Extended Bose–Hubbard model on the hexagonal close-packed lattice at fixed chemical potential: moment bootstrap

Each site of the infinite hexagonal close-packed lattice holds any number of bosons, n = b†b. A site has 6 in-plane bonds and 6 interlayer bonds.
H = −Σ_in-plane (b_i†b_j + h.c.) − 2 Σ_interlayer (b_i†b_j + h.c.) + 2 Σ_in-plane n_i n_j + 4 Σ_interlayer n_i n_j + 50 Σ n_i(n_i − 1) − 71 Σ n_i.
Bound e, the lowest energy per site over all particle numbers.

Bounds and proved ranges are rounded outwards (lower ends down, upper ends up). Gaps come from the rounded bounds.

For a first lower bound, dropping (b_i − b_j)†(b_i − b_j) ≥ 0 and n_i n_j ≥ 0 from every bond leaves 50n(n − 1) − 89n on each site. For n = 0, 1, 2, … this convex function starts 0, −89, −78, 33, so e ≥ −89.

Trial states give the upper bounds −53.05 from a mean-field product with ⟨n⟩ = 0.99 and |⟨b⟩| = 0.30; −53.21 from a product of clusters of 4 sites. A pair gas starts from n = 1 everywhere, with energy −53. Exciting a bond to the normalized first-order correction to its two sites costs Δ = 98 and 96, with matrix element τ = 2 and 4 on in-plane and interlayer bonds. Let ψ be the square root of a distribution that excites disjoint bonds with weight y² each, y = 0.02 and 0.041. As ψ ≥ 0 and no off-diagonal element of H is positive, other hops can be dropped, and a bond that is excited with probability w adds at most w(Δ − 2τ/y). The monomer–dimer recursion gives w ≥ 0.0003904 and 0.001642. With 3 and 3 bonds per site that adds at most −0.60, so e ≤ −53.60.

The bootstrap works with the moments of a large periodic lattice's ground state, which stays a ground state when averaged over the space group, complex conjugation and the global phase. Let 1 be a neighbour of site 0 across an in-plane bond and 2 be a neighbour across an interlayer bond, and average over the choices. Then
e = −71⟨n⟩ + 50⟨b†²b²⟩ − 6⟨b₀†b₁⟩ − 12⟨b₀†b₂⟩ + 6⟨n₀n₁⟩ + 12⟨n₀n₂⟩.
Minimizing this under constraints that the ground state obeys gives a lower bound. For any operators O, the matrix ⟨O†O′⟩ is positive (positivity), and ⟨[H, O]⟩ = 0 (stationarity). As no O can lower the energy, the matrix G(O, O′) = ½⟨O†[H, O′] + O′†[H, O]⟩ is positive too (stability). For example,
G(b, b) = 71⟨n⟩ − 100⟨b†²b²⟩ + 6⟨b₀†b₁⟩ + 12⟨b₀†b₂⟩ − 12⟨n₀n₁⟩ − 24⟨n₀n₂⟩
G(b†, b†) = −71 + 165⟨n⟩ + 100⟨b†²b²⟩ − 6⟨b₀†b₁⟩ − 12⟨b₀†b₂⟩ + 12⟨n₀n₁⟩ + 24⟨n₀n₂⟩
G(n, n) = 6⟨b₀†b₁⟩ + 12⟨b₀†b₂⟩
G(b², b²) = 42⟨b†²b²⟩ − 200⟨b†³b³⟩ + 12⟨b₀†²b₀b₁⟩ + 24⟨b₀†²b₀b₂⟩ − 24⟨b₀†²b₁†b₀²b₁⟩ − 48⟨b₀†²b₂†b₀²b₂⟩
G(b†b², b†b²) = −29⟨b†²b²⟩ − 229⟨b†³b³⟩ − 100⟨b†⁴b⁴⟩ + 12⟨b₀†²b₀b₁⟩ + 24⟨b₀†²b₀b₂⟩ − 12⟨b₀†²b₁†b₀²b₁⟩ − 24⟨b₀†²b₂†b₀²b₂⟩ + 6⟨b₀†³b₀²b₁⟩ + 12⟨b₀†³b₀²b₂⟩ − 12⟨b₀†³b₁†b₀³b₁⟩ − 24⟨b₀†³b₂†b₀³b₂⟩
G(b†², b†²) = −84 + 1176⟨n⟩ + 1158⟨b†²b²⟩ + 200⟨b†³b³⟩ − 24⟨b₀†b₁⟩ − 48⟨b₀†b₂⟩ + 96⟨n₀n₁⟩ + 192⟨n₀n₂⟩ − 12⟨b₀†²b₀b₁⟩ − 24⟨b₀†²b₀b₂⟩ + 24⟨b₀†²b₁†b₀²b₁⟩ + 48⟨b₀†²b₂†b₀²b₂⟩
G(b, b†b²) = −29⟨b†²b²⟩ − 100⟨b†³b³⟩ + 6⟨b₀†²b₀b₁⟩ + 12⟨b₀†²b₀b₂⟩ − 12⟨b₀†²b₁†b₀²b₁⟩ − 24⟨b₀†²b₂†b₀²b₂⟩

The first rung is positivity for the operators 1, b₀², b₀³, and b, b† and n on site 0 and its 12 neighbours. Later rungs add stationarity and stability, which grow with the moments in use, and these groups of operators with their adjoints (not counting any that the first rung has):
hops (24 operators): b_i†b_j, n_j on bonds at site 0
cubics (122 operators): b_i, n_i b_i, n_i b_j, b_i†b_j² on the hops' bonds
pairs (49 operators): b_i², b_i b_j there
quartics (73 operators): b_i†²b_i², b_i†²b_i b_j, n_i n_j there
integers: ⟨O†(n₀ − m)(n₀ − m − 1)O′⟩ is positive, for m = 0…3 and O of degree 2 or less
Each dual certificate is checked in interval arithmetic. Its residual is controlled by a priori bounds ⟨b†ᵏbᵏ⟩ ≤ 1.9, 1.7, 0.80, 0.33, … for k = 1, 2, …, which follow from G(bᵏ, bᵏ) ≥ 0.

Each row keeps the earlier constraints. Where there was a choice, the first column shows the gap that each candidate would leave, and the best was taken. Gaps to −53.60 are relative to the size of the best trial state's retained hopping energy, which is 1.20.
gap if added | added | moments | largest matrix | e ≥ | gap | seconds (other candidates excluded)
– | first rung | 19 | 14 | −71.04 | 1453% | 0.03
– | stationarity and stability | 101 | 14 | −71.04 | 1453% | 0.04
hops 293%, cubics 184%, pairs 1453%, quartics 1451%, integers 1094% | cubics | 270 | 74 | −55.81 | 184% | 0.3
hops 109%, pairs 171%, quartics 121%, integers 183% | hops | 753 | 74 | −54.91 | 109% | 2
pairs 104%, quartics 86%, integers 83% | integers | 1061 | 74 | −54.59 | 83% | 4
pairs 80%, quartics 75% | quartics | 5170 | 111 | −54.50 | 75% | 160
– | pairs | 5174 | 111 | −54.49 | 74% | 200
The last rung has 119 stationarity equations. Its gap is 194% without stability, 92% without hops, 86% without cubics, 80% without quartics, 78% without integers, 75% without pairs and 75% without stationarity.

Some optimal moments of the first and last rungs follow. They are uncertified, and quantities at an optimum use their unrounded values. Extremizing a moment on the last rung, with the energy held below the best trial state's, proves a range for it. A dash marks a first-rung moment that isn't in e, or a range that wasn't calculated.
moment | first rung | last rung | proved range
⟨n⟩ | 1.022 | 0.990 | 0.932 to 1.021
⟨b†²b²⟩ | 0.023 | 0.064 | 0.010 to 0.108
⟨b₀†b₁⟩ | 1.02 | 0.25 | 0.02 to 0.36
⟨b₀†b₂⟩ | 1.022 | 0.280 | –
⟨n₀n₁⟩ | 1.045 | 0.975 | –
⟨b†³b³⟩ | – | 0.001 | –
At the last optimum, G(b, b†b²)² ≤ G(b, b) G(b†b², b†b²) reads 1.38² ≤ 33.8 × 1.11. The bounds leave open whether the density is exactly 1. In all, −54.49 ≤ e ≤ −53.60. Fitted to the last rung's moments, the operator A ≈ b₀ + 6.57n₀b₀ + 0.071 Σ_in-plane b_j − 0.12 Σ_interlayer b_j + 0.044n₀ Σ_in-plane b_j + 0.078n₀ Σ_interlayer b_j − 0.89 Σ_in-plane n_j b_j − 0.78 Σ_interlayer n_j b_j has ⟨A†A⟩ = 0.00020 before rounding, against 0.99 for its first term alone, so its square is a nearly tight constraint.

With stationarity, stability, cubics, hops and integers added, at other chemical potentials:
coefficient of Σ n | e ≥ | trial state's e | ⟨n⟩
−21 | −13.03 | −11.67 | 0.46 to 0.72
−46 | −31.28 | −29.70 | 0.71 to 0.99
−96 | −80.10 | −78.60 | 0.97 to 1.17
−121 | −109.27 | −107.07 | 1.10 to 1.42